How much frustration a ferromagnet on a modulated body-centred cubic lattice survives, J = (−1, −0.5, −1, J₄)

Spins 1/2 sit on an infinite body-centred cubic lattice with a periodic pattern of couplings. Its 3D cell has four sites (A1 to A4), and A3(1,0,0) is A3 shifted by (1,0,0) cells. Each cell's 16 bonds form four symmetry classes:
class 1, J₁ = −1: A1–A2, A1–A3(1,0,0), A2–A4, A3–A4(1,0,0) (making chains)
class 2, J₂ = −0.5: A1–A2(1,0,0), A1–A3, A2–A4(1,0,0), A3–A4 (making chains)
class 3, J₃ = −1: A1–A2(1,0,1), A1–A3(0,−1,0), A2–A4(1,−1,0), A3–A4(0,0,1) (making chains)
class 4, J₄ > 0: A1–A2(0,0,1), A1–A3(1,−1,0), A2–A4(0,−1,0), A3–A4(1,0,1) (making chains)
H = Σ J Sᵢ·Sⱼ counts each bond once, with ħ = 1. Bound J₄*, the largest J₄ at which the fully polarized state is a ground state.

Bounds are rounded outwards (lower ones down, upper ones up). Gaps and percentages come from the printed bounds.

Let p₁, p₂, p₃, p₄ average the singlet projector Π = 1/4 − S·S by class. A cell's energy exceeds the polarized state's by 4p₁ + 2p₂ + 4p₃ − 4J₄p₄. Three spins obey aΠ₁₂ + bΠ₂₃ ≥ Π₁₃/(1/a + 1/b) for a, b > 0, like conductances in series. The path A1–A3(1,0,0)–A4(1,0,1)–A2(0,0,1) spans a class-4 bond. Sharing each ferromagnetic coupling among that path's symmetry copies gives 1 to its one class-1 bond, 1/2 to its one class-2 bond and 1 to its one class-3 bond. So J₄* ≥ 1/(1 + 2 + 1) = 1/4.

To test a magnon, tilt the spins by small angles proportional to u = −1, −1, 1, −1 on A1, A2, A3, A4, changing sign with each step along the first, second or third axis. A bond's Π is then proportional to (Δu)², and by class Σ(Δu)² is 0, 4 × 2² = 16, 0 and 4 × 2² = 16. So J₄* ≤ (0.5 × 16)/16 = 1/2 = 0.5.

Each of these optimized states lies below the polarized one for J₄ over its entry, by interval arithmetic.
state | J₄* ≤
eight unentangled spins, repeated by (1,1,0) (1,0,1) (1,−1,0), with p₄ = 0.50 | 0.501
one 16-site cluster, repeated by (2,1,−1) (1,0,1) (1,−1,0), with p₄ = 0.57 | 0.467
one 16-site cluster joined by four 4-site gates, repeated by (2,0,0) (0,1,1) (0,1,−1), with p₄ = 0.58 | 0.460
A search for compact bound states of two, three or four magnons found none that beats one magnon.

Spread the coefficients of 4p₁ + 2p₂ + 4p₃ − 4J₄p₄ over a cluster to make an operator W, perhaps with added terms whose weights cancel over equivalent places. If W ≥ 0, then summing its symmetry copies shows that no state lies below the polarized one, so J₄* ≥ J₄. Here are six of 48 clusters tried with tuned weights, each the best trade-off of bound and simplicity in its size range, except IV, picked as a weaker contrast:
I, a class-1 bond with four of its 14 neighbours: A1, A2, A3(0,−1,0), A4(1,−1,0), A1(−1,0,0), A2(1,0,0)
II, a square with four of its 20 neighbours: A1, A2, A4(1,−1,0), A3(0,−1,0), A1(−1,0,0), A2(1,0,0), A4(0,−1,0), A3(1,−1,0)
III, a square with seven of its 22 neighbours: A1, A2, A4(0,−1,0), A3(0,−1,0), A1(−1,0,0), A4(1,−1,0), A2(−1,0,0), A2(0,−1,0), A3(1,−1,0), A1(0,−1,0), A2(1,0,0)
IV, a square with eight of its 20 neighbours: A1, A3, A4(1,0,1), A2(0,0,1), A1(−1,0,0), A3(1,0,0), A4(0,0,1), A2(1,0,1), A1(0,1,0), A3(0,−1,0), A2(0,1,1), A4(1,−1,1)
V, A1 with its eight neighbours and four further sites: A1, A2, A3(1,0,0), A2(0,0,1), A3(1,−1,0), A3(0,−1,0), A2(1,0,1), A3, A2(1,0,0), A1(1,0,0), A1(−1,0,0), A4(1,−1,0), A4(1,0,1)
VI, A1 with its eight neighbours and five further sites: A1, A2, A3(1,0,0), A4(1,0,0), A3, A2(1,0,0), A2(0,0,1), A3(1,−1,0), A3(0,−1,0), A2(1,0,1), A1(1,0,0), A1(−1,0,0), A4(1,−1,0), A4(1,0,1)
The table has the best J₄ at which a search by Newton's method certified each, to 0.001, with the number of free weights in brackets.
cluster | sites | equal weights | tuned weights | added pair terms | added four-site terms | gap relative to 0.460 | seconds
I | 6 | 0.322 | 0.322 (1) | none free | none free | 30% | 0.1
II | 8 | 0.329 | none free | 0.357 (1) | none free | 22% | 0.5
III | 11 | 0.230 | 0.358 (15) | 0.373 (34) | not run | 19% | 15
IV | 12 | 0.212 | 0.330 (3) | 0.376 (4) | not run | 18% | 1
V | 13 | 0.370 | 0.377 (8) | 0.403 (18) | not run | 12% | 9
VI | 14 | 0.349 | 0.382 (10) | 0.407 (25) | not run | 12% | 20

At J₄ = 0.38, number the sites of VI from 1 to 14 and share out these weights evenly:
Π, class 1, total 4: 1.6 over 1–2, 1–3; 0.4 over 4–5, 4–6; 0.8 over 5–12, 6–11; 1.2 over 9–13, 10–14
Π, class 2, total 2: 0.6 over 1–5, 1–6; 0.1 over 2–4, 3–4; 0.7 over 2–12, 3–11; 0.6 over 7–14, 8–13
Π, class 3, total 4: 1.2 over 1–9, 1–10; 1.5 over 2–13, 3–14; 1.3 over 7–12, 8–11
Π, class 4, total −1.52: −0.7 over 1–7, 1–8; −0.42 over 5–14, 6–13; −0.4 over 9–12, 10–11
Interval Cholesky factorization proves W ≥ 0.0039 outside the polarized multiplet, where it vanishes, so J₄* ≥ 0.38. The table's 0.382 comes from a separate certificate at that J₄, with the weights tuned to seven decimals.

The best lower bound is the table's entry for VI with added pair terms, whose certificate isn't printed. So 0.407 ≤ J₄* ≤ 0.460. Cluster VI closes 75% of the distance from 0.25 to 0.460. The softest single magnon found would put the threshold at 0.500, which the state of one 16-site cluster joined by four 4-site gates proves too high by at least 0.040.